3-state Potts model on the honeycomb lattice, with J₁, J₂, J₃, J₄ and J₆

The infinite honeycomb lattice consists of the integer points (x, y) with x − y not divisible by 3, with metric R² = x² + xy + y². Each site has one of 3 colours s, and H = Σ J δ(sᵢ, sⱼ), counting each pair once, with couplings labelled by symmetry class.

class | R² | example | pairs per site
1 | 1 | (1,0) to (0,1) | 3/2
2 | 3 | (2,0) to (0,1) | 3
3 | 4 | (−1,0) to (1,0) | 3/2
4 | 7 | (−2,0) to (0,1) | 3
6 | 12 | (−2,0) to (0,2) | 3

Bound the ground-state energy per site, E₀, for (J₁, J₂, J₃, J₄, J₆) = (5, 1, −2, 1, 2), (8, 2, −2, 1, 1), (6, 1, 2, 2, 1), (3, 1, −1, −1, −1), (6, 3, 1, −5, −6) and (−20, 3, 2, 2, 2).

With spatial averages P = ⟨δ(sᵢ, sⱼ)⟩, the energy per site is E = (3/2)J₁P₁ + 3J₂P₂ + (3/2)J₃P₃ + 3J₄P₄ + 3J₆P₆. An inequality that holds in every state of a small cluster can be averaged over all the cluster's symmetry images. That makes it a linear constraint on these moments in any configuration, periodic or not. Below, a, b, c, … are the values on a cluster's sites, in order, and brackets give the classes of their pairs. Each step adds a constraint that the last optimum violates, and minimizes E again. The steps were picked from a wider search, with the final certificate known.

For (5, 1, −2, 1, 2), E = (15/2)P₁ + 3P₂ − 3P₃ + 3P₄ + 6P₆. Term by term, E ≥ −3 at the moments (P₁, P₂, P₃, P₄, P₆) = (0, 0, 1, 0, 0).
On the triangle a (−1,0), b (1,0), c (1,2) [ab, bc in class 3; ac in 6], weights 1, −1, 1 give ⟨Σ N²⟩ = 3 − 4P₃ + 2P₆ ≥ 1, or L₁ = 1 − 2P₃ + P₆ ≥ 0. Here N is the total weight of the sites of one colour, and 3 integers with a given sum have the least Σ N² when as equal as possible. It was −1 at the last optimum; now linear programming gives E ≥ −3/2 at (0, 0, 1/2, 0, 0).
On the 4-site cluster a (0,−2), b (1,0), c (2,0), d (−2,2) [bc in 1; ab, bd in 4; ac, ad, cd in 6], unit weights give ⟨Σ N²⟩ = 4 + 2P₁ + 4P₄ + 6P₆ ≥ 4+1+1, or L₂ = −1 + P₁ + 2P₄ + 3P₆ ≥ 0. It was −1; now E ≥ 0 at (0, 0, 2/3, 0, 1/3).
On the centred triangle a (1,−1), b (1,0), c (2,0), d (0,1) [ab, bc, bd in 1; ac, ad, cd in 2], unit weights give ⟨Σ N²⟩ = 4 + 6P₁ + 6P₂ ≥ 4+1+1, or L₃ = −1 + 3P₁ + 3P₂ ≥ 0. It was −1; now E ≥ 1 at (0, 1/3, 2/3, 0, 1/3).
On the parallelogram a (1,0), b (2,0), c (−1,1), d (0,1) [ab, ad, cd in 1; ac, bd in 2; bc in 4], unit weights give ⟨Σ N²⟩ = 4 + 6P₁ + 4P₂ + 2P₄ ≥ 4+1+1, or L₄ = −1 + 3P₁ + 2P₂ + P₄ ≥ 0. It was −1/3, but (0, 1/3, 5/9, 1/3, 1/9) still reaches 1.
On the centred triangle a (3,−2), b (−1,0), c (1,0), d (1,2) [ac, bc, cd in 3; ab, ad, bd in 6], weights 1, 1, −1, 1 give ⟨Σ N²⟩ = 4 − 6P₃ + 6P₆ ≥ 1+1, or L₅ = 1 − 3P₃ + 3P₆ ≥ 0. It was −1/3; now E ≥ 4/3 at (0, 1/3, 4/9, 1/3, 1/9).
On a (0,−1), b (1,−1), c (1,0), d (2,0), e (2,1) [ab, bc, cd, de in 1; ac, bd, ce in 2; ad, be in 4; ae in 6], unit weights give ⟨Σ N²⟩ = 5 + 8P₁ + 6P₂ + 4P₄ + 2P₆ ≥ 4+4+1, or L₆ = −2 + 4P₁ + 3P₂ + 2P₄ + P₆ ≥ 0. It was −2/9; now E ≥ 3/2 at (0, 1/3, 1/3, 1/2, 0).
The certificate is E − 3/2 = (1/2)L₂ + L₅ + L₆ + 3P₁ + (1/2)P₆, in which no term is negative. From above, a search of periodic cells suggests colour 1 at (0,−1), (2,0), (0,1), (1,3); colour 2 at (1,0), (−1,1), (1,2), (0,4); otherwise colour 3, with periods (3,−3), (3,3) (12-site cell). Per cell 0 of 18, 12 of 36, 6 of 18, 18 of 36 and 0 of 36 pairs are alike, which matches the optimum, so E₀ = 3/2.
Relative to the ordering energy (a uniformly random configuration’s energy minus this one’s), 11/2 − 3/2 = 4, the gap went 113%, 75%, 38%, 13%, 13%, 4.2%, 0, and dropping one constraint reopens it to 13% (L₂), 13% (L₅) or 4.2% (L₆). For general couplings the multipliers are (3J₄ − 2J₂)/2 on L₂, −J₃/2 on L₅, J₂ on L₆, (3J₁ − 6J₂ − 3J₄)/2 on P₁ and (4J₂ + 3J₃ − 9J₄ + 6J₆)/2 on P₆. Varying J₂ alone, the proof holds for 3/4 ≤ J₂ ≤ 3/2.

For (8, 2, −2, 1, 1), E = 12P₁ + 6P₂ − 3P₃ + 3P₄ + 3P₆. With L₁ to L₆, E ≥ 2 at (0, 1/3, 2/3, 1/3, 1/3).
The certificate is E − 2 = (3/2)L₁ + (1/2)L₃ + (3/2)L₆ + (9/2)P₁. Take colour 1 at (0,−1), (2,0), (4,0), (0,1), (5,1), (1,2); colour 2 at (−1,0), (1,0), (2,1), (0,2), (0,4), (1,5); otherwise colour 3, with periods (3,3), (−3,6) (18-site 3×3 cell). Per cell 0 of 27, 18 of 54, 18 of 27, 18 of 54 and 18 of 54 pairs are alike, which matches the optimum, so E₀ = 2.
The simpler choice of colour 1 at (0,−1), (2,0), (0,1), (1,3); colour 2 at (1,0), (−1,1), (1,2), (0,4); otherwise colour 3, with periods (3,−3), (3,3) (12-site cell) has moments (0, 1/3, 1/3, 1/2, 0), so the certificate's nonzero term is L₁ = 1/3, and it lies (3/2)·(1/3) = 1/2 above the lower bound.

For (6, 1, 2, 2, 1), E = 9P₁ + 3P₂ + 3P₃ + 6P₄ + 3P₆. With L₁ to L₆, E ≥ 8/3 at (0, 5/9, 0, 0, 1/3).
On a (0,−2), b (1,0), c (2,0), d (−1,1) [bc in 1; bd in 2; ab, ad, cd in 4; ac in 6], unit weights give ⟨Σ N²⟩ = 4 + 2P₁ + 2P₂ + 6P₄ + 2P₆ ≥ 4+1+1, or L₇ = −1 + P₁ + P₂ + 3P₄ + P₆ ≥ 0. It was −1/9; now E ≥ 48/17 at (0, 9/17, 0, 1/17, 5/17).
On a (0,−1), b (2,0), c (0,1), d (2,1) [bd in 1; bc in 2; ac, cd in 3; ab in 4; ad in 6], unit weights give ⟨Σ N²⟩ = 4 + 2P₁ + 2P₂ + 4P₃ + 2P₄ + 2P₆ ≥ 4+1+1, or L₈ = −1 + P₁ + P₂ + 2P₃ + P₄ + P₆ ≥ 0. It was −2/17; now E ≥ 3 at (0, 1/2, 0, 0, 1/2).
On a (0,−1), b (1,−1), c (2,0), d (0,1), e (2,1), with [ab] for δ(a, b), add these lines, whose means follow the arrows:
  2([ab] + [ce]) → 4P₁
  [bc] + [bd] + [cd] → 3P₂
  2([ad] + [de]) → 4P₃
  2([ac] + [be]) → 4P₄
  2[ae] → 2P₆
Over 3⁵ states the least sum is 3, so L₉ = −3 + 4P₁ + 3P₂ + 4P₃ + 4P₄ + 2P₆ ≥ 0. It was −1/2; now E ≥ 13/4 at (0, 2/3, 1/12, 0, 1/3).
On a (2,−2), b (−2,0), c (−1,0), d (0,1), e (0,2) [bc, de in 1; cd in 2; ac, ad, bd, ce in 4; ab, ae, be in 6], unit weights give ⟨Σ N²⟩ = 5 + 4P₁ + 2P₂ + 8P₄ + 6P₆ ≥ 4+4+1, or L₁₀ = −2 + 2P₁ + P₂ + 4P₄ + 3P₆ ≥ 0. It was −1/3; now E ≥ 27/8 at (0, 1/2, 1/8, 0, 1/2).
On a (2,−2), b (−2,0), c (−1,0), d (0,1), e (0,2), add:
  2([bc] + [de]) → 4P₁
  2[cd] → 2P₂
  2([ac] + [ad] + [bd] + [ce]) → 8P₄
  [ab] + [ae] + [be] → 3P₆
Over 3⁵ states the least sum is 3, so L₁₁ = −3 + 4P₁ + 2P₂ + 8P₄ + 3P₆ ≥ 0. It was −1/2; now E ≥ 7/2 at (0, 7/15, 1/10, 2/15, 1/3).
The certificate is E − 7/2 = (3/4)L₉ + (1/4)L₁₀ + (1/4)L₁₁ + (9/2)P₁. Take colour 1 at (0,−2), (1,−1), (−1,0), (0,1), (1,3), (2,4), (0,5), (1,6); colour 2 at (1,−4), (−4,0), (1,0), (−1,1), (2,1), (0,2), (1,5), (0,7); otherwise colour 3, with periods (3,−3), (6,6) (24-site cell). Per cell 0 of 36, 48 of 72, 0 of 36, 6 of 72 and 24 of 72 pairs are alike, and the moments are (0, 2/3, 0, 1/12, 1/3), so E₀ = 7/2.
Relative to the ordering energy, 8 − 7/2 = 9/2, the gap went 19%, 15%, 11%, 5.6%, 2.8%, 0, and dropping one constraint reopens it to 5.1% (L₉), 0.97% (L₁₀) or 2.8% (L₁₁). The simpler choice of colour 1 at (0,1); colour 2 at (2,0), (1,2); otherwise colour 3, with periods (3,0), (0,3) (6-site √3×√3 cell) has moments (0, 2/3, 0, 0, 2/3), so the certificate's nonzero terms are L₉ = 1/3, L₁₀ = 2/3 and L₁₁ = 1/3, and it lies (3/4)·(1/3) + (1/4)·(2/3) + (1/4)·(1/3) = 1/2 above the lower bound.

For (3, 1, −1, −1, −1), E = (9/2)P₁ + 3P₂ − (3/2)P₃ − 3P₄ − 3P₆. With L₁ to L₁₁, E ≥ −13/2 at (0, 1/3, 1, 1, 1).
On (0,−2), (1,0), (2,0) [bc in 1; ab in 4; ac in 6], weights −1, 1, 1 give ⟨Σ N²⟩ = 3 + 2P₁ − 2P₄ − 2P₆ ≥ 1, or L₁₂ = 1 + P₁ − P₄ − P₆ ≥ 0. It was −1; now E ≥ −4 at (1/3, 0, 1, 1/3, 1).
On (−1,0), (1,0), (0,2) [bc in 2; ab in 3; ac in 4], weights −1, 1, 1 give ⟨Σ N²⟩ = 3 + 2P₂ − 2P₃ − 2P₄ ≥ 1, or L₁₃ = 1 + P₂ − P₃ − P₄ ≥ 0. It was −1/3; now E ≥ −15/4 at (1/6, 1/6, 1, 1/6, 1).
The certificate is E + 15/4 = (3/4)L₃ + (9/4)L₁₂ + (3/4)L₁₃ + (3/4)(1 − P₃) + (3/4)(1 − P₆). Take colour 1 at (0,1), (2,1); colour 2 at (3,1), (1,3); otherwise colour 3, with periods (2,2), (−2,4) (8-site 2×2 cell). Per cell 2 of 12, 4 of 24, 12 of 12, 4 of 24 and 24 of 24 pairs are alike, which matches the optimum, so E₀ = −15/4.
Relative to the ordering energy, 15/4, the gap went 73%, 6.7%, 0, and dropping one constraint reopens it to 47% (L₁₂) or 6.7% (L₁₃). Dropping just L₃ costs nothing. As P₂ = 1/6 + (1/6)L₃ − (1/2)L₁₂ + (1/2)L₁₃ − (1/2)(1 − P₃) + (1/2)(1 − P₆), any configuration within ε of E₀ has 1/6 − (2/3)ε ≤ P₂ ≤ 1/6 + (2/3)ε.

For (6, 3, 1, −5, −6), E = 9P₁ + 9P₂ + (3/2)P₃ − 15P₄ − 18P₆. With L₁ to L₁₃, E ≥ −24 at (1, 0, 0, 1, 1).
On (1,0), (2,0), (0,1) [ab, ac in 1; bc in 2], weights −1, 1, 1 give ⟨Σ N²⟩ = 3 − 4P₁ + 2P₂ ≥ 1, or L₁₄ = 1 − 2P₁ + P₂ ≥ 0. It was −1; now E ≥ −21 at (1/2, 0, 0, 1/2, 1).
On a (0,−1), b (1,0), c (2,0), d (−1,1) [bc in 1; ab, ad, bd in 2; ac, cd in 4], weights 1, 1, −1, 1 give ⟨Σ N²⟩ = 4 − 2P₁ + 6P₂ − 4P₄ ≥ 1+1, or L₁₅ = 1 − P₁ + 3P₂ − 2P₄ ≥ 0. It was −1/2; now E ≥ −20 at (1/3, 0, 0, 1/3, 1).
On the rectangle a (−1,0), b (1,0), c (−2,2), d (0,2) [ac, bd in 2; ab, cd in 3; ad, bc in 4], unit weights give ⟨Σ N²⟩ = 4 + 4P₂ + 4P₃ + 4P₄ ≥ 4+1+1, or L₁₆ = −1 + 2P₂ + 2P₃ + 2P₄ ≥ 0. It was −1/3; now E ≥ −79/4 at (1/3, 0, 1/6, 1/3, 1).
On a (1,−1), b (−1,0), c (2,0), d (0,1), e (1,2) [ab, ac, ad, bd, cd, ce, de in 2; ae, bc in a further class 5, with R² = 9; be in 6], weights 1, −1, 2, 1, 2 give ⟨Σ N²⟩ = 11 + 18P₂ − 4P₆ ≥ 4+4+1, or L₁₇ = 1 + 9P₂ − 2P₆ ≥ 0. It was −1; now E ≥ −59/3 at (4/9, 1/9, 0, 4/9, 1).
On a (0,−1), b (−2,0), c (1,0), d (−1,1), e (0,2), add:
  2([ab] + [ac] + [ad] + [cd] + [ce]) + [bd] + [de] → 12P₂
  −2[be] → −2P₆
Over 3⁵ states the least sum is 0, so L₁₈ = 6P₂ − P₆ ≥ 0. It was −1/3; now E ≥ −39/2 at (1/2, 1/6, 0, 1/2, 1).
The certificate is E + 39/2 = 11L₁₂ + 2L₁₅ + (1/2)L₁₈ + (3/2)P₃ + (13/2)(1 − P₆). Take colour 1 at (0,1), (0,2); colour 2 at (1,2), (1,3); otherwise colour 3, with periods (2,2), (−2,4) (8-site 2×2 cell). Per cell 6 of 12, 4 of 24, 0 of 12, 12 of 24 and 24 of 24 pairs are alike, which matches the optimum, so E₀ = −39/2.
Relative to the ordering energy, −9/2 + 39/2 = 15, the gap went 30%, 10%, 3.3%, 1.7%, 1.1%, 0, and dropping one constraint reopens it to 70% (L₁₂), 3.3% (L₁₅) or 1.1% (L₁₈). For general couplings the multipliers are J₁ − J₄ on L₁₂, (−J₁ − 2J₄)/2 on L₁₅, (J₁ + 2J₂ + 2J₄)/4 on L₁₈, 3J₃/2 on P₃ and (2J₄ − 5J₁ − 2J₂ − 12J₆)/4 on (1 − P₆). Varying J₄ alone, the proof holds for −6 ≤ J₄ ≤ −3. Below −6 the structure is beaten by colour 1 where x − y ≡ 1, 2 mod 6; otherwise colour 2 (4-site cell), with moments (2/3, 1/3, 0, 2/3, 1). Above −3 it is beaten by colour 1 at (1,0), (0,1); colour 2 at (2,0), (2,1), (3,1); otherwise colour 3, with periods (2,2), (−2,4) (8-site 2×2 cell), with moments (5/12, 1/6, 0, 5/12, 1).

For (−20, 3, 2, 2, 2), E = −30P₁ + 9P₂ + 3P₃ + 6P₄ + 6P₆. With L₁ to L₁₈, E ≥ −21 at (1, 1, 0, 0, 0).
On (0,−1), (1,0), (2,0) [bc in 1; ab in 2; ac in 4], weights 1, −1, 1 give ⟨Σ N²⟩ = 3 − 2P₁ − 2P₂ + 2P₄ ≥ 1, or L₁₉ = 1 − P₁ − P₂ + P₄ ≥ 0. It was −1; now E ≥ −117/7 at (5/7, 3/7, 0, 1/7, 0).
On the sites of L₅, unit weights give ⟨Σ N²⟩ = 4 + 6P₃ + 6P₆ ≥ 4+1+1, or L₂₀ = −1 + 3P₃ + 3P₆ ≥ 0. It was −1; now E ≥ −110/7 at (5/7, 3/7, 1/3, 1/7, 0).
On a (1,−1), b (1,0), c (2,0), d (−1,1), e (0,1), f (0,2) [ab, bc, be, de, ef in 1; ac, ae, bd, bf, ce, df in 2; ad, cf in 3; af, cd in 4], weights 1, −1, 1, 1, −1, 1 give ⟨Σ N²⟩ = 6 − 6P₁ − 4P₂ + 4P₃ + 4P₄ ≥ 1+1, or L₂₁ = 2 − 3P₁ − 2P₂ + 2P₃ + 2P₄ ≥ 0. It was −1/21; now E ≥ −125/8 at (17/24, 5/12, 1/3, 7/48, 0).
On a (1,−1), b (1,0), c (2,0), d (2,1), e (3,1), f (0,2) [ab, bc, cd, de in 1; ac, bd, bf, ce, df in 2; cf in 3; ad, af, be, ef in 4; ae in 6], weights 1, −1, 1, −1, 1, 1 give ⟨Σ N²⟩ = 6 − 8P₁ + 2P₂ + 2P₃ + 2P₆ ≥ 1+1, or L₂₂ = 2 − 4P₁ + P₂ + P₃ + P₆ ≥ 0. It was −1/12; now E ≥ −357/23 at (16/23, 9/23, 8/23, 2/23, 1/23).
On a (2,−2), b (3,−2), c (0,−1), d (1,−1), e (3,−1), f (−1,0), g (2,0), k (−1,1), l (0,1), m (2,1), o (0,2), p (1,2), add:
  −2([ab] + [ad] + [be] + [cd] + [cf] + [eg] + [fk] + [gm] + [kl] + [lo] + [mp] + [op]) → −24P₁
  2([ae] + [ck] + [mo]) − ([dg] + [dl] + [gl]) → 3P₂
  2([af] + [bc] + [bm] + [ep] + [fo] + [kp]) → 12P₄
  2([ao] + [cm] + [ek]) → 6P₆
Over 3¹² states the least sum is −13, so L₂₃ = 13 − 24P₁ + 3P₂ + 12P₄ + 6P₆ ≥ 0. It was −28/23; now E ≥ −15 at (2/3, 1/3, 2/9, 1/9, 1/9).
The certificate is E + 15 = 6L₁₄ + (1/2)L₂₀ + (3/2)L₂₂ + (1/2)L₂₃. Take colour 1 where x + y ≡ 0, 1 mod 6; colour 2 for 4, 5; otherwise colour 3 (12-site cell). Per cell 12 of 18, 12 of 36, 6 of 18, 6 of 36 and 0 of 36 pairs are alike, and the moments are (2/3, 1/3, 1/3, 1/6, 0), so E₀ = −15.
Relative to the ordering energy, −2 + 15 = 13, the gap went 46%, 13%, 5.5%, 4.8%, 4.0%, 0, and dropping one constraint reopens it to 19% (L₁₄), 0.90% (L₂₀), 1.9% (L₂₂) or 4.0% (L₂₃). The simpler choice of colour 1 where x − y ≡ 1, 2 mod 9; colour 2 for 7, 8; otherwise colour 3 (6-site cell) has moments (2/3, 1/3, 0, 1/3, 1/3), so the certificate's nonzero term is L₂₃ = 4, and it lies (1/2)·4 = 2 above the lower bound.

The searches whose results were kept took 0.7 s.